Two-sided Dirac bounds for a muon bound to a uniformly charged Er nucleus

In the continuum in three dimensions (ħ = c = 1, unit mass), the radial Dirac equations are G′ + κG/r = (1 + E − V)F and F′ − κF/r = (1 − E + V)G, with V = −0.496(3 − r²/12.25)/7 for r < 3.5 and −0.496/r beyond. This models a fixed nucleus with Z = 68, with rounded parameters and no other forces, and mc² is taken as 105.7 MeV. Bound the lowest level above −1 for κ = −1 (1s1/2), κ = −2 (2p3/2) and κ = 1 (2p1/2). Errors are relative to the binding energy 1 − E.

Bounds are rounded outwards (lower ones down, upper ones up). Errors come from the printed numbers.

Eliminating F shows that Q = ∫[(G′ + κG/r)²/(1 + E − V) + (1 − E + V)G²] dr vanishes on an eigenfunction. Its denominator is positive for E > −1, as V ≤ 0. Completing the square with any guess y(r) for −F/G gives Q ≥ ∫(1 + y²)(L − E)G² dr, where L = V + (1 − y² + y′ − 2κy/r)/(1 + y²). So E ≥ inf L. Since Q falls as E rises, any G with Q < 0 at a trial energy under 1 puts a level below it (Talman's minimax). Averages are taken in G². From a simple start, and with coefficients from convex optimization, each step adds the term that does best and can be rounded and proved in interval arithmetic, with near ties going to the shorter formula. A few of the others, picked by rank, are compared with it, using unrounded and uncertified optima. The tables give L at a few radii, the lower bound's error, and the time to round and prove it. Errors are measured from the middle of a validated node count's interval.

Take κ = −1 (1s1/2). As V ≥ −0.496/r, E ≥ √(1 − 0.496²) ≥ 0.8683 (70%).
1. With y = 0.16, L = V + (0.9744 + 0.32/r)/1.0256 ≥ 0.8935, tightest at r ≈ 3.0.
2. Adding r e^(−r) removes 89% of the error. That gain would be 78% as large with r/(1 + r²) and 28% with 1/(0.5 + r). With y = 0.175 − 0.29r e^(−r), y′ + 2y/r = 0.35/r + 0.29(r − 3)e^(−r) and L ≥ 0.9191, tightest at r ≈ 1.1, 3.3 and 5.6.
3. Adding r e^(−5r) removes 36% of the error. That gain would be 83% as large with r/√(25 + r²) and 60% with 1/(0.2 + r). With y = 0.173 − 0.304r e^(−r) − 1.19r e^(−5r), y′ + 2y/r = 0.346/r + 0.304(r − 3)e^(−r) + 1.19(5r − 3)e^(−5r) and L ≥ 0.9203, tightest at r ≈ 1.3, 3.3 and 5.6.
A node count gives 0.9223973 < E < 0.9223974.
step | L(0.9) | L(2.4) | L(4.3) | L(7.1) | L(10) | error | time
1 | 1.0889 | 0.9008 | 0.9073 | 0.9242 | 0.9317 | 37% | 20 ms
2 | 0.9233 | 0.9245 | 0.9203 | 0.9206 | 0.9251 | 4.2% | 0.1 s
3 | 0.9315 | 0.9244 | 0.9214 | 0.9215 | 0.9261 | 2.7% | 0.2 s
G = r e^(−0.29r) has ⟨V⟩ ≈ −0.116265 and ⟨0.29²/(1.925 − V)⟩ ≈ 0.041225, whose sum is below −0.075, so E ≤ 0.925 (3.4%). G = r e^(−0.375√(r² + 9)) has ⟨V⟩ ≈ −0.12123546 and ⟨(0.375r/√(9 + r²))²/(1.922454 − V)⟩ ≈ 0.04368858, whose sum is below −0.077546, so E ≤ 0.922454 (0.073%). The Schrödinger equation gives about 0.922922, rest mass included, which these bounds exclude even without the node count.

Take κ = −2 (2p3/2). As V ≥ −0.496/r, E ≥ √(1 − (0.496/2)²) ≥ 0.96876 (2.4%).
1. With y = 0.126, L = V + (0.984124 + 0.504/r)/1.015876 ≥ 0.96874, tightest at r = ∞.
2. Adding r e^(−r) removes 17% of the error. That gain would be 42% as large with e^(−r). With y = 0.1253 − 0.1r e^(−r), y′ + 4y/r = 0.5012/r + 0.1(r − 5)e^(−r) and L ≥ 0.96887, tightest at r ≈ 3.4 and 11.
A node count gives 0.96948346 < E < 0.96948347.
step | L(3) | L(5.7) | L(9.5) | L(15) | L(20) | error | time
1 | 0.97361 | 0.96877 | 0.96876 | 0.96875 | 0.96875 | 2.4% | 20 ms
2 | 0.97064 | 0.96983 | 0.96889 | 0.96892 | 0.96896 | 2.0% | 0.1 s
G = r² e^(−0.24r) has ⟨V⟩ ≈ −0.05885641 and ⟨0.24²/(1.969547 − V)⟩ ≈ 0.02840296, whose sum is below −0.030453, so E ≤ 0.969547 (0.21%). G = r² e^(−0.252√(r² + 4)) has ⟨V⟩ ≈ −0.059827172 and ⟨(0.252r/√(4 + r²))²/(1.9694913 − V)⟩ ≈ 0.029318408, whose sum is below −0.0305087, so E ≤ 0.9694913 (0.026%).

Take κ = 1 (2p1/2).
1. With y = −1.376/r + 0.118, y′ − 2y/r = 4.128/r² − 0.236/r and L ≥ 0.967, tightest at r ≈ 7.5.
2. Adding r/√(4 + r²) removes 41% of the error. That gain would be 90% as large with r/(25 + r²). With y = −1.3/r − 0.15 + 0.2653r/√(4 + r²), y′ − 2y/r = 3.9/r² + 0.3/r − 0.5306(2 + r²)/(4 + r²)^(3/2) and L ≥ 0.96757, tightest at r ≈ 3.3 and 10.
3. Adding r/(25 + r²) removes 64% of the error. That gain would be 83% as large with r e^(−0.2r). With y = −0.77/r − 0.939 + 1.0625r/√(4 + r²) − 0.579r/(25 + r²), y′ − 2y/r = 2.31/r² + 1.878/r − 2.125(2 + r²)/(4 + r²)^(3/2) + 0.579(25 + 3r²)/(25 + r²)² and L ≥ 0.96809, tightest at r ≈ 3.3, 7.7 and 17.
A node count gives 0.9683888 < E < 0.9683889.
step | L(2) | L(5.4) | L(9.1) | L(14) | L(20) | error | time
1 | 1.0100 | 0.9675 | 0.9672 | 0.9680 | 0.9689 | 4.4% | 80 ms
2 | 0.98091 | 0.96933 | 0.96762 | 0.96797 | 0.96890 | 2.6% | 0.2 s
3 | 0.97625 | 0.96847 | 0.96812 | 0.96811 | 0.96811 | 0.95% | 0.4 s
G = r² e^(−0.25r) has ⟨V⟩ ≈ −0.06121582 and ⟨(3/r − 0.25)²/(1.96846 − V)⟩ ≈ 0.02967523, whose sum is below −0.03154, so E ≤ 0.96846 (0.23%). G = r² e^(−0.263√(r² + 4)) has ⟨V⟩ ≈ −0.06220186 and ⟨(3/r − 0.263r/√(4 + r²))²/(1.968408 − V)⟩ ≈ 0.03060915, whose sum is below −0.031592, so E ≤ 0.968408 (0.061%).

Without the node counts, the best bounds above put E(−2) − E(−1) between 4.90 and 5.20 MeV, and E(1) − E(−2) between −0.149 and −0.048 MeV, which fixes the sign of this spin–orbit splitting.